The quadrupole moment Θ_zz of IBr from density matrices under an energy cap

IBr has a bond of 2.50 Å, with z pointing from I to Br. Ĥ is the Coulomb Hamiltonian of 10 electrons (50 more are frozen) in 8 orbitals: 12σ² 6π⁴ 7π⁴ of Hartree–Fock (RHF) in def2-TZVP (whose core potential replaces a further 28 electrons, not counted in the labels), and the span of their 3 most occupied MP2 natural virtuals. Its rounded integrals define a finite-basis problem, not the continuum one. Energies are in mEh, with totals counted from E(RHF) = −2869.082 Eh. The Fock levels are 12σ −498, 6π −472, 7π −380, 13σ 47 and 8π 413. Percentages are uncertified weights of vectors in excitations i → a of the RHF determinant (only the largest are listed).

ψ is the lowest of 326 ¹A₁ states (in C₂v), and A is the quadrupole moment Θ_zz, ½Σq(3z² − r²) over all charges q, about the centre of nuclear charge (in ea₀²). Operators are projected on these states. Enclose ⟨A⟩ in ψ by semidefinite programs over the 337 elements of the one- and two-electron density matrices, given the electron number N, the spin S and an upper bound U on the energy. Bounds are rounded outwards. Widths are taken from the printed bounds; other table entries, intermediate steps and diagnostics use unrounded values.

The one-electron matrix of A has the rounded eigenvalues −10.59 (×2), −10.33, −6.67, −4.45 (×2), 0.55 (×2), and the nuclei and frozen electrons add 58.72. Filling the unrounded ones from either end with 5 pairs gives A₋ = −26.6 ≤ A ≤ A₊ = 29.8. Shell by shell, RHF gives 58.717 (nuclei and frozen electrons) − 2×8.708 (12σ) − 4×4.706 (6π) − 4×4.521 (7π) ≈ 4.39. Every state has ⟨O†O⟩ ≥ 0 for O ~ aa (D), a†a† (Q) and a†a (G), and ⟨O†O + OO†⟩ ≥ 0 for aaa (T1) and a†aa (T2). For O ~ a†a that keep its spin and spatial symmetry, the eigenstate ψ also obeys 7 Brillouin equations ⟨[Ĥ, O]⟩ = 0 (B) and, being the lowest, stability, ⟨[O†, [Ĥ, O]]⟩ ≥ 0 (St). So ⟨A⟩ lies between the extremes of A over all density matrices that pass these tests and have ⟨Ĥ⟩ ≤ U; no gap is needed. With U = −41.33, from full CI, verified dual solutions give these intervals, whose widths are in units of 0.382, the distance from RHF's 4.394 to the uncertified true 4.776:
conditions | largest block | seconds | energy ≥ | ⟨A⟩ | width
D and occupations ≤ 2 | 15 | 0.18 | −3847 | [−26.6, 27.8] | 140
DQ | 15 | 0.22 | −185 | [−2.3, 15.2] | 46
DQG | 22 | 0.48 | −47.2 | [3.0, 6.5] | 9.2
DQG + B | 22 | 0.44 | −47.2 | [4.46, 5.01] | 1.4
DQG + T1 + T2 | 144 | 8.9 | −41.49 | [4.49, 5.06] | 1.5
DQG + T1 + T2 + B | 144 | 8.7 | −41.49 | [4.735, 4.811] | 0.20

B removes 84% of the DQG width. It cannot raise the energy bound, since the relaxed set is closed under orbital rotations. T1 and T2 take the distance from that bound to U from 5.87 to 0.16, for which a square-root law predicts a width of 3.5×√(0.16/5.87) ≈ 0.58; it is 0.57. Keeping occupations between 0 and 2, DQG + B gives [4.41, 5.04] without D, [3.4, 5.2] without Q and [1.0, 10.3] without G.

On states of this N and S, with the squares O†O sorted by O's spin, the DQG certificates read, with rounded multipliers, A − 3.0 ⪰ 0.147(U − Ĥ) + squares, whose mean in ψ includes 63% from singlet G, 18% from triplet G and 11% from singlet Q; and 6.5 − A ⪰ 0.144(U − Ĥ) + squares, whose mean in ψ includes 68% from singlet G, 16% from triplet G and 8.0% from singlet Q. DQG's extreme one-electron density matrices (uncertified) differ most in:
element | of A | at the minimum | in ψ | at the maximum
6π–8π | 4.97 | −0.061 | 0.017 | 0.098
12σ–13σ | 1.82 | −0.020 | 0.010 | 0.039
7π–8π | 0.27 | −0.004 | −0.008 | −0.011
8π (one orbital) | −5.26 | 0.018 | 0.015 | 0.024
The minimum has |⟨[Ĥ, O]⟩| = 130 for the rotation of 6π into 8π, and a violated doublet T2 condition, led by a†(8π) a(8π) a(12σ). The maximum has |⟨[Ĥ, O]⟩| = 130 for the rotation of 6π into 8π, and a violated doublet T2 condition, led by a†(8π) a(8π) a(12σ).

Looser caps give these intervals, beside the extremes over genuine states under the same cap:
cap U | all ¹A₁ states (uncertified) | DQG | DQG + B | DQG + B + St
none | – | [−26.6, 29.8] | [−16.2, 21.0] | [−10.1, 13.6]
0 (RHF) | [0.2, 9.2] | [−0.2, 9.6] | [3.3, 5.5] | [3.3, 5.5]
−40.0 (CISD) | [4.0, 5.6] | [2.8, 6.7] | [4.42, 5.03] | [4.42, 5.03]
−41.33 (full CI) | [4.72, 4.83] | [3.0, 6.5] | [4.46, 5.01] | [4.46, 5.01]

Under the RHF and CISD caps, DQG + B gives a narrower interval than perfect knowledge of which density matrices belong to states would. With no cap, B and St leave 42% of DQG's interval, and B alone 66%. The RHF value, 4.39399, is first excluded by DQG + B, and DQG + T1 + T2 + B proves that correlation in this space raises ⟨A⟩ by 0.341 to 0.418 ea₀². ⟨A⟩ is positive, as DQG is the first to prove.